Bose–Hubbard model on the face-centred cubic lattice at filling 3/2

Each site of the infinite face-centred cubic lattice holds any number of bosons, n = b†b. A site has 12 neighbours.
H = −Σ_⟨ij⟩ K_ij + Σ u_i, with K_ij = b_i†b_j + h.c. and u = 100n(n − 1).
Bound e, the lowest energy per site at mean density ⟨n⟩ = 3/2.

Bounds and percentage ranges are rounded outwards (lower ends down, upper ends up). Gaps and other percentages come from the printed numbers.

Anderson's bound writes H as a sum of overlapping cluster Hamiltonians h, each at least its lowest level. A chemical potential handles the density: replacing u by v = u − 180n shifts e by −270. Each h conserves N = Σ n, so small N can be diagonalized (levels at or near the minimum are rounded down, to certified floors). For the tail of large N, h is bounded by a sum of one-site floors, since ±K_ij ≤ n_i + n_j.
A bond has h = −K₁₂ + (1/12)(v₁ + v₂). On |2, 1⟩, |3, 0⟩ (symmetrized) it is [−91/3, −√3; −√3, 5]. For N = 0…4 the lowest levels are 0, −16, −30.237, −30.4181, −27.36. For whole n the floor is (25/3)n² − (73/3)n ≥ 20n − 58 on each end, so h ≥ 20N − 116, which is at least −16 from N = 5 on. So e ≥ 270 + 6 × (−30.4181) ≥ 87.491.

For the star of bonds around a site, let h be 0.52u − 103n at the centre, plus the mean of 0.48u − 95.5n − 6K over its 12 neighbours. For N = 0…23 the lowest levels are 0, −103.032, −111.643, −120.109, −128.458, −136.705, −144.861, −152.929, −160.91, −168.804, −176.604, −184.301, −191.877, −199.296, −201.92, −203.185, −204.025, −204.597, −204.96, −205.145, −205.1605, −205.008, −204.677, −204.138, and none is below −203.332 from there to N = 28. For whole n the floor is 52n² − 161n ≥ 8n − 130 on the centre and 4n² − (299/24)n ≥ 8n − 25.375 on each of 12 tips, so h ≥ 8N − 434.5, which is at least −202.5 from N = 29 on. The stars add up to H with u replaced by u − 198.5n, so e ≥ 297.75 − 205.1605 ≥ 92.589.

Trial states bound e from above. The best Gutzwiller product of one-site states that was found has probabilities P(0), P(1), … ≈ 0.001, 0.501, 0.495, 0.003, <0.001, … with |⟨b⟩| = 0.79. From its unrounded amplitudes, on-site energy 100.7821 and hopping −7.5377 give e ≤ 93.245. Products of clusters of 2 sites, holding 1/12 of the bonds, give 93.230. Those of 3 sites, holding 1/6 of the bonds, give 93.214. Those of 4 sites, holding 1/4 of the bonds, give 93.197.

In the table, a cluster's bonds first have equal weights within a class, each with its share of its ends. Then each u, n and bond gets its own weight. The chemical potential is optimized for every entry. Sectors up to the listed N are certified one by one, on symmetric states, which hold the lowest level by Perron–Frobenius. A 4-clique is four mutually bonded sites, and also counts as two triangles on one bond. Gaps from the reweighted bounds to 93.197 are relative to T = 7.59, the size of the hopping energy in the cluster product.
clusters | sites | N ≤ | states in the largest sector | e ≥ (equal) | e ≥ (reweighted) | gap | seconds
bonds | 2 | 24 | 13 | 87.491 | 87.491 | 75% | 0.07
triangles | 3 | 8 | 10 | 90.942 | 90.942 | 30% | 0.04
4-cliques | 4 | 10 | 23 | 91.014 | 91.014 | 29% | 0.05
two triangles on one bond | 4, 4, 4 | 10 | 91 | 90.968 | 91.009 | 29% | 1
stars | 13 | 31 | 29326 | 92.597 | 92.598 | 7.9% | 34

For the stars, leaving the weights of n or of u unoptimized gives 92.597 or 92.597. With all weights free, also making equivalent sites agree on every P(n) up to n = 5 adds nothing visible. At the reweighted optimum (92.598) the 13-site cluster has N = 19 and 20 with weights 0.50 and 0.50, and P(n) ≈ 0.001, 0.501, 0.495, 0.003, <0.001, … on a site of degree 12, against 0.001, 0.501, 0.495, 0.003, <0.001, … in the cluster product. Thus 92.598 ≤ e ≤ 93.197, and the Gutzwiller bound is too high by 0.63% to 8.6% of T.

With the hopping scaled by s, using reweighted 4-cliques:
s | e ≥ | Gutzwiller e ≤ | its largest |⟨b⟩|
1/4 | 97.934 | 98.455 | 0.73
1/2 | 95.742 | 96.816 | 0.75
3/4 | 93.432 | 95.080 | 0.77
5/4 | 88.494 | 91.311 | 0.81
3/2 | 85.880 | 89.277 | 0.83
2 | 80.392 | 84.916 | 0.87
As e is concave in s, the true hopping energy at s = 1 is at least (80.392 − 93.197)/1 = −12.805 and at most (93.197 − 97.934)/0.75 = −6.316.